Bose–Hubbard model on the three-leg ladder at filling 1/4

Each site of the infinite three-leg ladder (A sites on the middle leg, B sites on the outer two) holds any number of bosons, n = b†b. An A site (1/3 of all) has 2 middle bonds and 2 rung bonds, and a B site has 2 outer bonds and 1 rung bond.
H = −Σ_middle K_ij − ½ Σ_outer K_ij − ½ Σ_rung K_ij + Σ u_i, with K_ij = b_i†b_j + h.c. and u = (3/2)n(n − 1).
Bound e, the lowest energy per site at mean density ⟨n⟩ = 1/4.

Bounds and percentage ranges are rounded outwards (lower ends down, upper ends up). Gaps and other percentages come from the printed numbers.

Anderson's bound writes H as a sum of overlapping cluster Hamiltonians h, each at least its lowest level. A chemical potential handles the density: replacing u by v = u + 2n shifts e by 0.5. Each h conserves N = Σ n, so small N can be diagonalized (levels at or near the minimum are rounded down, to certified floors). For the tail of large N, h is bounded by a sum of one-site floors, since ±K_ij ≤ n_i + n_j.
A middle bond has h = −K₁₂ + (1/3)(v₁ + v₂). On |1, 1⟩, |2, 0⟩ (symmetrized) it is [4/3, −2; −2, 7/3]. For N = 0…2 the lowest levels are 0, −0.3334, −0.228. For whole n the floor is 0.5n² − (5/6)n ≥ 0.7n − 16/15 on each end, so h ≥ 0.7N − 32/15, which is at least −0.0334 from N = 3 on.
An outer bond has h = −½K₁₂ + (1/3)(v₁ + v₂). On |1, 1⟩, |2, 0⟩ (symmetrized) it is [4/3, −1; −1, 7/3]. For N = 0…2 the lowest levels are 0, 0.167, 0.715. For whole n the floor is 0.5n² − (1/3)n ≥ 0 on each end, so h ≥ 0 for all N.
A rung bond, from A to B, has h = −½K₁₂ + (1/6)v₁ + (1/3)v₂. On |0, 2⟩, |1, 1⟩, |2, 0⟩ it is [7/3, −½√2, 0; −½√2, 1, −½√2; 0, −½√2, 7/6]. For N = 0…2 the lowest levels are 0, −0.0271, 0.229. For whole n the floor is 0.25n² − (5/12)n ≥ 0.2n − 11/30 on A and 0.5n² − (1/3)n ≥ 0.2n − 1/30 on B, so h ≥ 0.2N − 0.4, which is at least 0 from N = 2 on.
So e ≥ −0.5 + 1/3 × (−0.3334) + 2/3 × 0 + 2/3 × (−0.0271) ≥ −0.630.

For the star of bonds around an A site, let h be 0.63u + 1.11n at the centre, plus the mean of 0.36u + 0.75n − K over its 2 middle neighbours, plus the mean of 2u + 1.72n − K over its 2 rung neighbours. For N = 0…5 the lowest levels are 0, −0.211, −0.212, −0.038, 0.312, 0.836. For whole n the floor is 0.945n² − 1.835n ≥ 0.6n − 1.49 on the centre, 0.27n² − 0.395n ≥ 0.6n − 0.91 on each of 2 tips and 1.5n² − 1.14n ≥ 0.6n − 0.24 on each of 2 tips, so h ≥ 0.6N − 3.79, which is at least −0.19 from N = 6 on.
For the star of bonds around a B site, let h be 0.5n at the centre, plus the mean of 0.5n − 0.5K over its 2 outer neighbours, plus 0.005u for its rung neighbour. For N = 0…2 the lowest levels are 0, −0.0001, −0.0001. For whole n the floor is 0 ≥ 0 on the centre, 0 ≥ 0 on each of 2 tips and 0.0075n² − 0.0075n ≥ 0 on one tip, so h ≥ 0 for all N.
The stars add up to H with u replaced by u + 1.86n, so e ≥ −0.465 + 1/3 × (−0.212) + 2/3 × (−0.0001) ≥ −0.536.

Trial states bound e from above. The best Gutzwiller product of one-site states that was found has probabilities P(0), P(1), … ≈ 0.858, 0.139, 0.003, <0.001, … with |⟨b⟩| = 0.38 on B, and 0.588, 0.367, 0.043, 0.002, <0.001, … with |⟨b⟩| = 0.66 on A. From its unrounded amplitudes, on-site energy 0.055 and hopping −0.5476 give e ≤ −0.492. Products of clusters of 2 sites, holding 1/2 of the middle bonds and 1/2 of the outer bonds, give −0.495. Matrix-product states of bond dimension 2, 4, 8 and 12 give −0.506, −0.508, −0.509 and −0.509.

In the table, a cluster's bonds first have equal weights within a class, each with its share of its ends. Then each u, n and bond gets its own weight. The chemical potential is optimized for every entry. Sectors up to the listed N (lower for a row's smaller clusters) are certified one by one, on symmetric states, which hold the lowest level by Perron–Frobenius. A double star is a bond and every bond that touches it. 'With all neighbours' adds every adjacent site, and all bonds among them. Gaps from the reweighted bounds to −0.509 are relative to T = 0.553, the size of the hopping energy in the matrix-product state.
clusters | sites | N ≤ | states in the largest sector | e ≥ (equal) | e ≥ (reweighted) | gap | seconds
bonds | 2, 2, 2 | 24 | 25 | −0.628 | −0.584 | 14% | 0.3
4-rings | 4 | 6 | 44 | −0.550 | −0.550 | 7.4% | 0.06
stars | 5, 4 | 8 | 175 | −0.555 | −0.536 | 4.9% | 0.3
two 4-rings on one bond | 6, 6 | 9 | 1036 | −0.540 | −0.534 | 4.5% | 0.7
sections 2 sites long | 6 | 9 | 518 | −0.541 | −0.541 | 5.8% | 0.1
double stars | 8, 6, 7 | 14 | 20726 | −0.545 | −0.525 | 2.9% | 7
bonds with all neighbours | 8, 6, 7 | 11 | 8334 | −0.536 | −0.524 | 2.7% | 2
sections 3 sites long | 9 | 13 | 51744 | −0.528 | −0.527 | 3.3% | 7

Once averaged over the lattice's symmetries, a state has the same ⟨n⟩, ⟨u⟩ and ⟨K⟩ throughout each class, and reweighting exploits that. The optimum of the equally weighted bonds with all neighbours has these uncertified averages (leaving out two clusters whose bonds' best weights are nearly 0, where any missing share lies):
part | averages | its best share of the class's u or K
α: 2 A sites of degree 4 | ⟨n⟩ = 0.54, ⟨u⟩ = 0.15 | 0.81
β: 2 A sites of degree 1 | ⟨n⟩ = 0.60, ⟨u⟩ = 0.17 | 0.17
γ: 4 B sites of degree 2 | ⟨n⟩ = 0.18, ⟨u⟩ = 0.01 | 0.98
1 middle bond α–α | ⟨K⟩ = 1.01 | 0.47
2 middle bonds α–β | ⟨K⟩ = 1.10 | 0.52
4 rung bonds α–γ | ⟨K⟩ = 0.60 | 0.98
2 outer bonds γ–γ | ⟨K⟩ = 0.35 | 0.97
After reweighting, ⟨u⟩ = 0.10 on A sites, ⟨u⟩ = 0.004 on B sites, ⟨K⟩ = 0.92 on middle bonds, ⟨K⟩ = 0.49 on rung bonds and ⟨K⟩ = 0.27 on outer bonds. Leaving the weights of n, of u or of the bonds unoptimized gives −0.529, −0.530 or −0.530. With all weights free, also making equivalent sites agree on every P(n) up to n = 4 adds nothing visible. Thus −0.524 ≤ e ≤ −0.509, and the Gutzwiller bound is too high by 3.0% to 5.8% of T.

With the hopping scaled by s, using reweighted two 4-rings on one bond:
s | e ≥ | Gutzwiller e ≤ | its largest |⟨b⟩|
1/4 | −0.123 | −0.106 | 0.55
1/2 | −0.256 | −0.227 | 0.60
3/4 | −0.393 | −0.357 | 0.63
5/4 | −0.677 | −0.630 | 0.67
3/2 | −0.821 | −0.771 | 0.69
2 | −1.112 | −1.055 | 0.70
As e is concave in s, the true hopping energy at s = 1 is at least (−1.112 + 0.509)/1 = −0.603 and at most (−0.509 + 0.123)/0.75 < −0.514.